Bottom of the lowest band, from local energies, in a monoclinic lattice with space group P2

A particle in the infinite continuum has H = −∇² + V, where

V = 0.2 C₁ − 0.2 C₂ + 0.2 C₃ − 0.1 C₄
C₁ = cos x
C₂ = cos y
C₃ = cos z
C₄ = cos x sin y

The coordinates are the phases bᵢ·r of the cell's reciprocal basis, so ∇² = ∂x² + 0.5∂x∂z + 1.25∂y² + 1.5∂z², with energies in units of ħ²b₁²/2m. Reciprocal vectors G = (h, j, l) have integer entries, and |G|² = h² + 0.5hl + 1.25j² + 1.5l². Bound the least energy E₀, which is measured from V's mean.

Bounds are rounded outwards (lower ones down, upper ones up). Percentages come from the printed numbers.

Term by term V ≥ −(0.2×1 + 0.2×1 + 0.2×1 + 0.1×1) = −0.7, and subdividing the cell proves V ≥ v = −0.624. To improve on E₀ ≥ −0.624, write H = (∇ + ∇S)†·(∇ + ∇S) + ε, with S real and periodic. Here ε = V + ∇²S − |∇S|² is the local energy of exp(−S). The first term is nonnegative and annihilates exp(−S), so min ε ≤ E₀ ≤ max ε (Barta).

Build S from C₁, C₂, C₃ and C₄. Each symmetrized wave C below has −∇²C = tC, so its coefficient in ∇Cᵢ·∇Cⱼ is that in CᵢCⱼ times (tᵢ + tⱼ − t)/2.

wave | t | size at most
C₁ | 1 | 1
C₂ | 1.25 | 1
C₃ | 1.5 | 1
C₄ | 2.25 | 1
C₅ = sin y | 1.25 | 1
C₆ = cos(x − z) | 2 | 1
C₇ = cos x cos y | 2.25 | 1
C₈ = cos y cos z | 2.75 | 1
C₉ = cos(x + z) | 3 | 1
C₁₀ = cos(x − z) sin y | 3.25 | 1
C₁₁ = cos 2x | 4 | 1
C₁₂ = cos(x + z) sin y | 4.25 | 1
C₁₃ = cos 2y | 5 | 1
C₁₄ = cos 2x sin y | 5.25 | 1
C₁₅ = cos x sin 2y | 6 | 1
C₁₆ = cos 2z | 6 | 1
C₁₇ = cos 2x cos 2y | 9 | 1

C₁² = 1/2 + (1/2) C₁₁, so |∇C₁|² = 1/2 − (1/2) C₁₁
C₁C₂ = C₇, so ∇C₁·∇C₂ = 0
C₁C₃ = (1/2) C₆ + (1/2) C₉, so ∇C₁·∇C₃ = (1/8) C₆ − (1/8) C₉
C₁C₄ = (1/2) C₅ + (1/2) C₁₄, so ∇C₁·∇C₄ = (1/2) C₅ − (1/2) C₁₄
C₂² = 1/2 + (1/2) C₁₃, so |∇C₂|² = 5/8 − (5/8) C₁₃
C₂C₃ = C₈, so ∇C₂·∇C₃ = 0
C₂C₄ = (1/2) C₁₅, so ∇C₂·∇C₄ = −(5/8) C₁₅
C₃² = 1/2 + (1/2) C₁₆, so |∇C₃|² = 3/4 − (3/4) C₁₆
C₃C₄ = (1/2) C₁₀ + (1/2) C₁₂, so ∇C₃·∇C₄ = (1/8) C₁₀ − (1/8) C₁₂
C₄² = 1/4 + (1/4) C₁₁ − (1/4) C₁₃ − (1/4) C₁₇, so |∇C₄|² = 9/16 + (1/16) C₁₁ + (1/16) C₁₃ + (9/16) C₁₇

For S = s₁C₁ + s₂C₂ + s₃C₃ + s₄C₄, ε has mean −0.5 s₁² − 0.625 s₂² − 0.75 s₃² − 0.5625 s₄², and its terms include C₁ times 0.2 − s₁, C₂ times −0.2 − 1.25 s₂, C₃ times 0.2 − 1.5 s₃ and C₄ times −0.1 − 2.25 s₄.

The coefficients 0.2, −0.16, 2/15 and −2/45 would make ∇²S cancel V. Tuned for a term-by-term estimate, S = 0.2 C₁ − 0.16 C₂ + 0.13 C₃ − 0.044 C₄ gives
ε = −0.049764 + 0.005 C₃ − 0.001 C₄ + 0.0088 C₅ − 0.0065 C₆ + 0.0065 C₉ + 0.00143 C₁₀ + 0.019879 C₁₁ − 0.00143 C₁₂ + 0.015879 C₁₃ − 0.0088 C₁₄ + 0.0088 C₁₅ + 0.012675 C₁₆ − 0.001089 C₁₇.
The waves add up to at most 0.09779 in size, so E₀ ≥ −0.1476.

Tuned for the true minimum, S = 0.16 C₁ − 0.14 C₂ + 0.12 C₃ − 0.048 C₄ gives
ε = −0.037146 + 0.04 C₁ − 0.025 C₂ + 0.02 C₃ + 0.008 C₄ + 0.00768 C₅ − 0.0048 C₆ + 0.0048 C₉ + 0.00144 C₁₀ + 0.012656 C₁₁ − 0.00144 C₁₂ + 0.012106 C₁₃ − 0.00768 C₁₄ + 0.0084 C₁₅ + 0.0108 C₁₆ − 0.001296 C₁₇.
At (π/2, 3π/2, π/2), ε ≈ −0.1018, and subdivision proves −0.1137 ≤ ε ≤ 0.083 everywhere.

Since min ε is concave in S, it can be maximized numerically, and then proved by subdivision. The listed waves join S in order of their terms' sizes in the last ε above. The shortfall is measured from the upper end of −0.04989 ≤ E₀ ≤ −0.04988, which Ritz's method and a Schur complement give in 509 fully symmetric functions (the ground state is positive, so it has that symmetry).

waves in S | rounded coefficients of C₁, C₂, C₃, C₄ | E₀ ≥ | relative shortfall | time
C₁, C₂, C₃ and C₄ | 0.16, −0.14, 0.12, −0.049 | −0.1133 | 127% | 0.2 s
+ C₁₁, C₁₃ | 0.19, −0.16, 0.12, −0.042 | −0.0840 | 68% | 0.1 s
+ C₅, C₁₅, C₁₆ | 0.19, −0.16, 0.13, −0.040 | −0.0659 | 32% | 0.2 s
+ C₆, C₇, C₈, C₉, C₁₀, C₁₂, C₁₄, C₁₇ | 0.20, −0.16, 0.13, −0.043 | −0.0555 | 11% | 0.3 s
+ 17 more from the previous row's ε | 0.20, −0.16, 0.13, −0.044 | −0.0516 | 3.4% | 1.8 s

Second-order perturbation theory gives −0.2²×(1/2)/1 − 0.2²×(1/2)/1.25 − 0.2²×(1/2)/1.5 − 0.1²×(1/4)/2.25 ≈ −0.05044, which is provably too low, by about 1.1% of |E₀|.

Scale V by λ, and compare the first row's bound and relative shortfall with those of the Schur complement on the 8 functions of least t, which lowers λV among the rest to a floor proved afresh for each λ. Barta's bounds use the unrounded coefficients.

λ | E₀ at most | floor of λV | rounded coefficients in S | Barta | Schur
0.25 | −0.00315056 | −0.156 | 0.047, −0.040, 0.033, −0.012 | −0.00820 (160%) | −0.00315070 (0.0044%)
1 | −0.04988 | −0.624 | 0.16, −0.14, 0.12, −0.049 | −0.1133 (127%) | −0.05004 (0.32%)
4 | −0.698 | −2.5 | 0.40, −0.40, 0.36, −0.15 | −1.059 (52%) | −0.830 (19%)
16 | −5.84 | −9.98 | 0.88, −0.91, 0.85, −0.39 | −6.56 (12%) | −9.00 (54%)

Barta's bound is the higher only at λ = 16.